A donor with mass ratio 2 in a magnetic field of 8, m = −1, odd in z: a lower bound from the local energy, built term by term

An electron moves at distance r from a charge 1 fixed at the origin, and at distance ρ from the z axis. Its mass is 2 along z and 1 across, so throughout, the z terms of ∇² and of products of gradients are divided by 2. A magnetic field of strength 8 is parallel to z. In the symmetric gauge, and with spin left out, it adds 8²/8 times the squared distance from the axis, and 8/2 times the angular momentum about it. E is the lowest level with angular momentum −1 about the z axis that is odd in z. In the crystal's effective atomic units
  H = −∇²/2 + V, with V = −1/r − 4 + 8ρ².
A large variational calculation gives E ≈ 3.51119 (computed), and the continuum for this symmetry starts at 4. The task is to prove a lower bound without a basis set.

The configurations are 0 ≤ ρ ≤ r. The lowest state is unique and has no nodes beyond those that its symmetry forces, so it is χ times a function of r and ρ, where χ = (x − iy)z. As ∇²χ = 0, ∇²(χf) = χΔf, where Δf = ∇²f + 2∇χ·∇f/χ. Then
  |∇r|² = 1/2 + ρ²/(2r²), |∇ρ|² = 1, ∇r·∇ρ = ρ/r, Δr = 5/r − ρ²/(2r³), Δρ = 3/ρ.

The local energy of φ = χ exp(−S) is
  W = Hφ/φ = V + ΔS/2 − |∇S|²/2.
For any state ψ of this form, integration by parts gives ⟨ψ|H − W|ψ⟩ = ∫|∇ψ − ψ∇φ/φ|²/2 ≥ 0, so E ≥ inf W (Barta's inequality). Here S must be finite inside the region. It may have cusps, but no kink across a surface, which would add a delta function to W. W is concave in the coefficients of S, so optimizing them is a convex problem with one constraint for each configuration, and only a few constraints are active. Adding a multiple of f to S changes W at the rate Δf/2 − ∇S·∇f. It can raise the best bound by at most its coefficient times the sum of these rates, weighted by the active constraints' Lagrange multipliers. Limits are for ε → 0⁺. Where W diverges, the constraint is that its leading coefficient is not negative, and the rates are those of that coefficient. The rates use the printed coefficients. Multipliers and optimized values are only computed. The multipliers add up to 1, apart from those where W diverges, and negligible ones are left out. “Proved” means that W ≥ the bound, with its denominators cleared, was verified rigorously for all configurations by Bernstein subdivision. Proved bounds are rounded down, and the gaps and their percentages come from the bounds and E as printed.

Start with S = αr, for which
  W = (5α − 2)/(2r) − αρ²/(4r³) − α²/4 − 4 − α²ρ²/(4r²) + 8ρ².
With α = 0.5, E ≥ −4.1 is proved, which leaves a gap of 7.6 to the computed E.
At the optimum, the active constraints are:
  (1) r = 1/ε, ρ = 0 (far away, along the axis): W → −α²/4 − 4, multiplier 1
  (2) r = ε, ρ = ε (at the origin, perpendicular to the axis): εW → 9α/4 − 1, multiplier 0.099

Each new term comes from a scan of simple ones, with constants sized from the variational wave function. Every candidate in turn is added, with all the coefficients roughly optimized, and one is picked by how much of the gap it closes, with a penalty for a long Δf. The other candidates shown are sampled afterwards, favouring those that gain, but leaving out any that beat it or nearly tie. Pairs of the candidates shown are tried too, though some may be skipped. A pair is kept only if it looks clearly better than those tried that include the term picked and have no tiny coefficient. The search also tries dropping a term that it added earlier, or changing any constant in it. These tries are reported only when they are adopted.

Round 1. About 70 candidates are tried for a term βf, including these:
  f = ρ²/(0.5 + ρ), Δf = 8/(0.5 + ρ) − 7ρ/(0.5 + ρ)² + 2ρ²/(0.5 + ρ)³.
  f = ρ²/(2 + ρ), Δf = 8/(2 + ρ) − 7ρ/(2 + ρ)² + 2ρ²/(2 + ρ)³.
  f = rρ²/(0.5 + r), Δf = 8r/(0.5 + r) + 9ρ²/(r(0.5 + r)) − ρ⁴/(2r³(0.5 + r)) − ρ⁴/(2r²(0.5 + r)²) − 10ρ²/(0.5 + r)² + rρ²/(0.5 + r)³ + ρ⁴/(r(0.5 + r)³).
  f = ρ²/(r(5 + r)), Δf = 8/(r(5 + r)) − 8ρ²/(r³(5 + r)) + 3ρ⁴/(2r⁵(5 + r)) − 8ρ²/(r²(5 + r)²) + 3ρ⁴/(2r⁴(5 + r)²) + ρ²/(r(5 + r)³) + ρ⁴/(r³(5 + r)³).
With all the coefficients optimized again:
  f | rates at (1), (2) | weighted sum | best β | bound
  ρ²/(0.5 + ρ) | 8, 0 | 8 | 2.3 | 1.9
  ρ²/(2 + ρ) | 2, 0 | 2 | 4.4 | 2.4
  rρ²/(0.5 + r) | 4, 0 | 4 | 2.0 | 2.9
  ρ²/(r(5 + r)) | 0, 0.15 | 0.015 | no gain (meaning under about 1% of what is left to gain)
Keep rρ²/(0.5 + r), so that S = αr + βrρ²/(0.5 + r).
With β = 1.95 and α = 1.3, E ≥ 2.92 is proved, which leaves a gap of 0.59.
At the optimum, the active constraints are:
  (1) r = 1.56, ρ = 0 (along the axis): W = −α²/4 + 125α/78 + 312β/103 − 181/39, multiplier 0.86
  (2) r = 1.8, ρ = 1.8 (perpendicular to the axis): multiplier 0.14
Constraint (1) lies on ρ = 0, where
  W = (5α − 2)/(2r) − α²/4 − 4 + 4βr/(0.5 + r).

Round 2. About 70 candidates are tried for a term γf, including these:
  f = ln(2 + ρ), Δf = 3/(ρ(2 + ρ)) − 1/(2 + ρ)². It makes εW → 3γ/4 at r = 2 + ε, ρ = ε, so γ ≥ 0.
  f = ρ³/(0.5 + r), Δf = 15ρ/(0.5 + r) − 11ρ³/(r(0.5 + r)²) + ρ⁵/(2r³(0.5 + r)²) + ρ⁵/(r²(0.5 + r)³) + ρ³/(0.5 + r)³.
  f = r/(0.2 + ρ²), Δf = 5/(r(0.2 + ρ²)) − ρ²/(2r³(0.2 + ρ²)) − 8r/(0.2 + ρ²)² − 4ρ²/(r(0.2 + ρ²)²) + 8rρ²/(0.2 + ρ²)³. It makes ε²W → −5000γ²/194481 at r = 1/ε + 2, ρ = 2, so γ = 0.
  f = ρ⁴/r³, Δf = 24ρ²/r³ − 33ρ⁴/r⁵ + 15ρ⁶/(2r⁷).
  f = ρ²/(2 + ρ²), Δf = 32/(2 + ρ²)³.
With all the coefficients optimized again:
  f | rates at (1), (2) | weighted sum | best γ | bound
  ln(2 + ρ) | +∞, −1.8 | +∞ | 0.51 | 3.30
  ρ³/(0.5 + r) | 0, −20 | −2.8 | −0.14 | 3.14
  ρ⁴/r³ | 0, −7.8 | −1.1 | −0.37 | 3.17
  ρ²/(2 + ρ²) | 2, −1.8 | 1.5 | 0.59 | 3.36
Keep ρ²/(2 + ρ²), so that S = αr + βrρ²/(0.5 + r) + γρ²/(2 + ρ²).
With γ = 0.6, β = 1.9 and α = 0.95, E ≥ 3.357 is proved, which leaves a gap of 0.15.
At the optimum, the active constraints are:
  (1) r = 1.24, ρ = 0.53 (at 25° to the axis): multiplier 0.49
  (2) r = 0.94, ρ = 0.94 (perpendicular to the axis): multiplier 0.4
  (3) r = 0.75, ρ = 0 (along the axis): W = −α²/4 + 10α/3 + 12β/5 + 2γ − 16/3, multiplier 0.11
Constraint (2) lies on r = ρ, where
  W = (9α − 4)/(4ρ) − 4 + 8ρ² + 33βρ/(4(0.5 + ρ)) − 21βρ²/(4(0.5 + ρ)²) + βρ³/(0.5 + ρ)³ + 4γ/(2 + ρ²) − 8γρ²/(2 + ρ²)² + 4γρ⁴/(2 + ρ²)³ − (α + 3βρ²/(0.5 + ρ) − βρ³/(0.5 + ρ)² + 2γρ/(2 + ρ²) − 2γρ³/(2 + ρ²)²)²/2.

Round 3. About 70 candidates are tried for a term δf, including these:
  f = ρ⁴/(0.5 + r)³, Δf = 24ρ²/(0.5 + r)³ − 39ρ⁴/(r(0.5 + r)⁴) + 3ρ⁶/(2r³(0.5 + r)⁴) + 6ρ⁶/(r²(0.5 + r)⁵) + 6ρ⁴/(0.5 + r)⁵.
  f = ρ⁶/r⁵, Δf = 48ρ⁴/r⁵ − 70ρ⁶/r⁷ + 35ρ⁸/(2r⁹).
  f = r/(0.2 + ρ²). It makes ε²W → −5000δ²/194481 at r = 1/ε + 2, ρ = 2, so δ = 0.
  f = rρ²/(10 + r²), Δf = 8r/(10 + r²) + 9ρ²/(r(10 + r²)) − ρ⁴/(2r³(10 + r²)) − 21rρ²/(10 + r²)² − 2ρ⁴/(r(10 + r²)²) + 4r³ρ²/(10 + r²)³ + 4rρ⁴/(10 + r²)³.
  f = ρ²/(0.2 + ρ), Δf = 8/(0.2 + ρ) − 7ρ/(0.2 + ρ)² + 2ρ²/(0.2 + ρ)³.
  f = ln(10 + r²), Δf = 11/(10 + r²) − 2r²/(10 + r²)² − 2ρ²/(10 + r²)².
  f = ρ²/r, Δf = 8/r − 8ρ²/r³ + 3ρ⁴/(2r⁵).
With all the coefficients optimized again:
  f | rates at (1), (2), (3) | weighted sum | best δ | bound
  ρ⁴/(0.5 + r)³ | 0.32, −1.6, 0 | −0.48 | −0.12 | 3.383
  ρ⁶/r⁵ | 0.34, −6.4, 0 | −2.4 | −0.076 | 3.402
  rρ²/(10 + r²) | 0.225, −0.278, 0.284 | 0.030 | 1.6 | 3.392
  ρ²/(0.2 + ρ) | 0.76, −2.3, 20 | 1.7 | 0.012 | 3.362
  ln(10 + r²) | 0.18, −0.19, 0.45 | 0.062 | 0.87 | 3.393
  ρ²/r | 1.1, −3.2, 5.3 | −0.16 | −0.038 | 3.362
Keep ρ⁶/r⁵, so that S = αr + βrρ²/(0.5 + r) + γρ²/(2 + ρ²) + δρ⁶/r⁵.
With δ = −0.07, γ = 0.35, β = 1.96 and α = 1.15, E ≥ 3.401 is proved, which leaves a gap of 0.11.
At the optimum, the active constraints are:
  (1) r = 1.55, ρ = 0.59 (at 22° to the axis): multiplier 0.86
  (2) r = 1/ε + 1.08, ρ = 1.08 (far away, along the axis): multiplier 0.12
  (3) r = 1.35, ρ = 1.35 (perpendicular to the axis): multiplier 0.02
Constraint (2) lies on r = 1/ε + ρ, where
  W → −α²/4 + 4β − 4 + 8ρ² + 4γ/(2 + ρ²) − 8γρ²/(2 + ρ²)² + 4γρ⁴/(2 + ρ²)³ − (2βρ + 2γρ/(2 + ρ²) − 2γρ³/(2 + ρ²)²)²/2.

Round 4. About 60 candidates are tried for a term ηf, including these:
  f = ρ⁴/(0.5 + r)³.
  f = ρ²/(r(5 + r)).
  f = ρ⁴/(2 + r)³, Δf = 24ρ²/(2 + r)³ − 39ρ⁴/(r(2 + r)⁴) + 3ρ⁶/(2r³(2 + r)⁴) + 6ρ⁶/(r²(2 + r)⁵) + 6ρ⁴/(2 + r)⁵.
  f = ln(10 + r²).
  f = rρ²/(1 + r²), Δf = 8r/(1 + r²) + 9ρ²/(r(1 + r²)) − ρ⁴/(2r³(1 + r²)) − 21rρ²/(1 + r²)² − 2ρ⁴/(r(1 + r²)²) + 4r³ρ²/(1 + r²)³ + 4rρ⁴/(1 + r²)³.
  f = r²/(10 + r²), Δf = 10(110 + 7r² − 4ρ²)/(10 + r²)³.
  f = ρ³/r, Δf = 15ρ/r − 10ρ³/r³ + 3ρ⁵/(2r⁵).
With all the coefficients optimized again:
  f | rates at (1), (2), (3) | weighted sum | best η | bound
  ρ⁴/(0.5 + r)³ | 0.21, 0, −3.5 | 0.11 | 0.17 | 3.421
  ρ²/(r(5 + r)) | 0.090, 0, −0.68 | 0.064 | 0.47 | 3.423
  ρ⁴/(2 + r)³ | 0.044, 0, −0.76 | 0.023 | 0.51 | 3.409
  ln(10 + r²) | 0.069, 0, −0.84 | 0.043 | 0.68 | 3.426
  rρ²/(1 + r²) | 0.49, 0, −5.0 | 0.32 | 0.13 | 3.419
  r²/(10 + r²) | 0.041, 0, −0.73 | 0.021 | 0.99 | 3.418
  ρ³/r | 1.1, 0, −12 | 0.71 | 0.029 | 3.419
Keep ln(10 + r²), so that S = αr + βrρ²/(0.5 + r) + γρ²/(2 + ρ²) + δρ⁶/r⁵ + η ln(10 + r²).
With η = 0.7, δ = −0.09, γ = 0.34, β = 1.97 and α = 0.99, E ≥ 3.423 is proved, which leaves a gap of 0.088.
At the optimum, the active constraints are:
  (1) r = 1.85, ρ = 0.68 (at 22° to the axis): multiplier 0.84
  (2) r = 0.84, ρ = 0 (along the axis): multiplier 0.1
  (3) r = 1/ε + 1.16, ρ = 1.16 (far away, along the axis): multiplier 0.05
  (4) r = 1.7, ρ = 1.7 (perpendicular to the axis): multiplier 0.01

Round 5. Try other constants in the term ρ²/(2 + ρ²), written as ρ²/(k + ρ²):
  k = 0.3: 3.308
  k = 1: 3.394
  k = 5: 3.440
  k = 10: 3.451
Keep k = 10, so that S = αr + βrρ²/(0.5 + r) + γρ²/(10 + ρ²) + δρ⁶/r⁵ + η ln(10 + r²).
With η = 0.9, δ = −0.07, γ = 4, β = 1.66 and α = 0.91, E ≥ 3.448 is proved, which leaves a gap of 0.063.
At the optimum, the active constraints are:
  (1) r = 1.91, ρ = 0.73 (at 22° to the axis): multiplier 0.44
  (2) r = 1.4, ρ = 0.8 (at 35° to the axis): multiplier 0.36
  (3) r = 0.9, ρ = 0 (along the axis): multiplier 0.18
  (4) r = 1.2, ρ = 1.2 (perpendicular to the axis): multiplier 0.02

Round 6. About 60 candidates are tried for a term ζf, including these:
  f = r/(0.2 + ρ²). It makes ε²W → −5000ζ²/194481 at r = 1/ε + 2, ρ = 2, so ζ = 0.
  f = r²ρ²/(1 + r²), Δf = 8r²/(1 + r²) + 19ρ²/(1 + r²) − 23r²ρ²/(1 + r²)² − 4ρ⁴/(1 + r²)² + 4r⁴ρ²/(1 + r²)³ + 4r²ρ⁴/(1 + r²)³.
  f = r/(2 + ρ²), Δf = 5/(r(2 + ρ²)) − ρ²/(2r³(2 + ρ²)) − 8r/(2 + ρ²)² − 4ρ²/(r(2 + ρ²)²) + 8rρ²/(2 + ρ²)³. It makes ε²W → −ζ²/162 at r = 1/ε + 2, ρ = 2, so ζ = 0.
  f = ρ⁴/(r³(2 + r)), Δf = 24ρ²/(r³(2 + r)) − 33ρ⁴/(r⁵(2 + r)) + 15ρ⁶/(2r⁷(2 + r)) − 10ρ⁴/(r⁴(2 + r)²) + 7ρ⁶/(2r⁶(2 + r)²) + ρ⁴/(r³(2 + r)³) + ρ⁶/(r⁵(2 + r)³).
  f = ρ²/r.
  f = ρ²/(1 + r²), Δf = 8/(1 + r²) − 19ρ²/(1 + r²)² + 4r²ρ²/(1 + r²)³ + 4ρ⁴/(1 + r²)³.
With all the coefficients optimized again:
  f | rates at (1), (2), (3), (4) | weighted sum | best ζ | bound
  r²ρ²/(1 + r²) | −0.17, −0.67, 1.8, −5.9 | −0.11 | −0.38 | 3.470
  ρ⁴/(r³(2 + r)) | 0.048, −0.022, 0, −1.5 | −0.017 | no gain
  ρ²/r | −0.19, −0.96, 4.4, −4.4 | 0.27 | 0.11 | 3.477
  ρ²/(1 + r²) | −0.091, −0.49, 2.2, −2.1 | 0.14 | 0.22 | 3.470
Keep ρ²/r, so that S = αr + βrρ²/(0.5 + r) + γρ²/(10 + ρ²) + δρ⁶/r⁵ + η ln(10 + r²) + ζρ²/r.
With ζ = 0.11, η = 1.45, δ = −0.07, γ = 2.56, β = 1.764 and α = 0.739, E ≥ 3.475 is proved, which leaves a gap of 0.036.
At the optimum, the active constraints are:
  (1) r = 1.19, ρ = 0.78 (at 41° to the axis): multiplier 0.43
  (2) r = 2.73, ρ = 0.62 (at 13° to the axis): multiplier 0.29
  (3) r = 0.68, ρ = 0.46 (at 43° to the axis): multiplier 0.12
  (4) r = 1, ρ = 0 (along the axis): multiplier 0.11
  (5) r = 1.33, ρ = 1.33 (perpendicular to the axis): multiplier 0.05

Round 7. About 55 candidates are tried for a term κf, including these:
  f = ρ⁴/(2 + r)³.
  f = rρ²/(2 + r), Δf = 8r/(2 + r) + 9ρ²/(r(2 + r)) − ρ⁴/(2r³(2 + r)) − ρ⁴/(2r²(2 + r)²) − 10ρ²/(2 + r)² + rρ²/(2 + r)³ + ρ⁴/(r(2 + r)³).
  f = ln(3 + r² − ρ²), Δf = (9 + r² − ρ²)/(3 + r² − ρ²)².
  f = ρ³/(5 + r)², Δf = 15ρ/(5 + r)² − 22ρ³/(r(5 + r)³) + ρ⁵/(r³(5 + r)³) + 3ρ⁵/(r²(5 + r)⁴) + 3ρ³/(5 + r)⁴.
  f = r/(0.2 + ρ²). It makes ε²W → −5000κ²/194481 at r = 1/ε + 2, ρ = 2, so κ = 0.
  f = ρ³/(2 + r)², Δf = 15ρ/(2 + r)² − 22ρ³/(r(2 + r)³) + ρ⁵/(r³(2 + r)³) + 3ρ⁵/(r²(2 + r)⁴) + 3ρ³/(2 + r)⁴.
  f = ρ²/(10 + r²), Δf = 8/(10 + r²) − 19ρ²/(10 + r²)² + 4r²ρ²/(10 + r²)³ + 4ρ⁴/(10 + r²)³.
With all the coefficients optimized again:
  f | rates at (1), (2), (3), (4), (5) | weighted sum | best κ | bound
  ρ⁴/(2 + r)³ | 0.012, 0.020, 0.073, 0, −0.72 | −0.016 | −1.2 | 3.492
  rρ²/(2 + r) | −0.23, 0.55, 0.83, 1.3, −5.0 | 0.053 | 0.19 | 3.480
  ln(3 + r² − ρ²) | 0.12, −0.23, 0.32, 0.062, 0.5 | 0.055 | 0.40 | 3.487
  ρ³/(5 + r)² | −0.0065, 0.029, 0.062, 0, −0.44 | −0.0089 | −0.51 | 3.480
  ρ³/(2 + r)² | −0.047, 0.077, 0.25, 0, −1.5 | −0.043 | −0.12 | 3.480
  ρ²/(10 + r²) | −0.10, 0.051, 0.20, 0.36, −0.83 | −0.0061 | −0.56 | 3.480
Keep ρ⁴/(2 + r)³, so that S = αr + βrρ²/(0.5 + r) + γρ²/(10 + ρ²) + δρ⁶/r⁵ + η ln(10 + r²) + ζρ²/r + κρ⁴/(2 + r)³.
With κ = −1.24, ζ = 0.19, η = 1.6, δ = −0.02, γ = 0.27, β = 1.9977 and α = 0.705, E ≥ 3.4921 is proved, which leaves a gap of 0.019.

In all, S = 0.705r + 1.9977rρ²/(0.5 + r) + 0.27ρ²/(10 + ρ²) − 0.02ρ⁶/r⁵ + 1.6 ln(10 + r²) + 0.19ρ²/r − 1.24ρ⁴/(2 + r)³
gives E ≥ 3.4921. The gap is 0.25% of the first one, and 3.9% of the binding energy. Optimized, all the terms give 3.4924, and leaving out one that was added earlier would give:
  without rρ²/(0.5 + r): 3.25
  without ρ²/(10 + ρ²): 3.478
  without ρ⁶/r⁵: 3.479
  without ln(10 + r²): 3.430
  without ρ²/r: 3.452